XY network of six spins with a mode that reaches two spins

With Pauli matrices X, Y, Z, and no cut-off on the quanta, whose energy is the unit,
H = h + a†a + gV(a + a†), g = 0.8,
h = 0.25(Z₁ + Z₂ + Z₃ + Z₄ + Z₅ + Z₆) + X₁X₂ + Y₁Y₂ + X₁X₃ + Y₁Y₃ + X₁X₄ + Y₁Y₄ + X₂X₃ + Y₂Y₃ + X₂X₄ + Y₂Y₄ + X₂X₅ + Y₂Y₅ + X₂X₆ + Y₂Y₆ + X₃X₄ + Y₃Y₄ + X₃X₅ + Y₃Y₅ + X₃X₆ + Y₃Y₆ + X₄X₅ + Y₄Y₅ + X₄X₆ + Y₄Y₆,
V = Z₄ + Z₅.
Enclose the lowest energy E.

Bounds are rounded outwards (lower ones down, upper ones up). Gaps come from the printed numbers.

h has the lowest level −8.3246. With |A|² = A†A, dropping |a + gV|² leaves h − 0.64V² ≥ −9.340, where
V² = 2 + 2Z₄Z₅.
The bound ignores the commutators
C = [h, V] = −2i(X₁Y₄ − Y₁X₄ + X₂Y₄ − Y₂X₄ + X₂Y₅ − Y₂X₅ + X₃Y₄ − Y₃X₄ + X₃Y₅ − Y₃X₅ − X₄Y₆ + Y₄X₆),
D = [V, C] = −4(X₁X₄ + Y₁Y₄ + X₂X₄ + Y₂Y₄ + X₂X₅ + Y₂Y₅ + X₃X₄ + Y₃Y₄ + X₃X₅ + Y₃Y₅ + X₄X₆ + Y₄Y₆),
C†C = 48 + 8(X₁X₂ + Y₁Y₂ + X₁X₃ + Y₁Y₃ − Z₁Z₄ + X₁X₆ + Y₁Y₆ − Z₂Z₄ − Z₂Z₅ + X₂X₆ + Y₂Y₆ − Z₃Z₄ − Z₃Z₅ + X₃X₆ + Y₃Y₆ − Z₄Z₆) + 16(X₂X₃ + Y₂Y₃ + X₄X₅ + Y₄Y₅) + 8(X₁X₂Y₄Y₅ − X₁Y₂Y₄X₅ − Y₁X₂X₄Y₅ + Y₁Y₂X₄X₅ + X₁X₃Y₄Y₅ − X₁Y₃Y₄X₅ − Y₁X₃X₄Y₅ + Y₁Y₃X₄X₅ − X₂Y₃X₄Y₅ − X₂Y₃Y₄X₅ − Y₂X₃X₄Y₅ − Y₂X₃Y₄X₅ − X₂X₄Y₅Y₆ + X₂Y₄Y₅X₆ + Y₂X₄X₅Y₆ − Y₂Y₄X₅X₆ − X₃X₄Y₅Y₆ + X₃Y₄Y₅X₆ + Y₃X₄X₅Y₆ − Y₃Y₄X₅X₆) + 16(X₂X₃Y₄Y₅ + Y₂Y₃X₄X₅).

Eigenstates have ⟨[H, Va]⟩ = ⟨(C − V)a − gV²⟩ = 0. Adding cg times this and its adjoint turns the square into |a + g(1 − c)V − gcC|², and leaves h − g²[(1 + c²)V² − c(1 − c)D + c²C†C]. Its lowest level, a lower bound on E for any c, is at least −9.088 at c = 0.03, −8.964 at 0.05, −8.827 at 0.1, −8.889 at 0.15 and −9.173 at 0.2 (near the best of eleven values tried, 30 ms in all). For c = 0.1 the operator is
h − 0.6464V² + 0.0576D − 0.0064C†C.

The adiabatic bound works with the coordinate q = (a + a†)/2 instead. The zero-point energy of an oscillator of frequency κ gives a†a ≥ (1 − κ²)q² − (1 − κ)/2, and what is left can be minimized at each q. The lowest level of h + 1.6qV is concave in q, so it lies above its chords, and its slope is at most 3.2 in size. At q = −2, −1.75, …, 2 it is at least −11.354, −10.714, −10.137, −9.615, −9.162, −8.797, −8.534, −8.377, −8.325, −8.377, −8.534, −8.947, −9.565, −10.225, −10.915, −11.627, −12.354. With κ = 0.15 the worst piece is −6.775 − 2.76q + 0.9775q² − 0.425, at q ≈ 1.412, so E ≥ −9.149. A finer and wider grid gives −9.146 at κ = 0.15, and a coherent state at q = 1.375 gives E ≤ −8.675.

Ritz gives −8.481 with 1 quantum, −8.526 with 2, −8.631 with 4 and −8.7259 with 8. From below, E ≥ x if every 64×64 pivot Fₙ = h + n − x − (n + 1)g²VFₙ₊₁⁻¹V is positive, where a completed square shows Fₙ ≥ n/2 for large n. With that and Ritz at 23 quanta, E is in [−8.7274407, −8.7274406] (0.2 s). Relative to the shift from h's level (≈ 0.403) the gaps are 152% (square), 25% (commutator) and 104% (adiabatic).

uncertified means | h | V² | D | C†C
lowest level at c = 0 | −8.04 | 2.03 | 15.22 | 46.86
at c = 0.1 | −7.02 | 3.21 | 7.65 | 26.31
Ritz state, with ⟨a†a⟩ ≈ 1.8 | −6.83 | 3.35 | 6.86 | 26.32

As g varies, with the lower bounds on the left:
g | square | commutator (c) | adiabatic (κ) | E | coherent state
0.2 | −8.373 | −8.345 (0.1) | −8.345 (0.96) | [−8.335, −8.334] | −8.324
0.4 | −8.528 | −8.412 (0.1) | −8.415 (0.82) | [−8.366, −8.365] | −8.324
0.6 | −8.827 | −8.545 (0.1) | −8.553 (0.55) | [−8.429, −8.428] | −8.324
0.8 | −9.340 | −8.827 (0.1) | −9.146 (0.15) | [−8.728, −8.727] | −8.675
1.2 | −11.787 | −11.530 (0.05) | −11.942 (0.05) | [−11.469, −11.468] | −11.452
1.6 | −15.978 | −15.793 (0.03) | −16.251 (0) | [−15.756, −15.755] | −15.748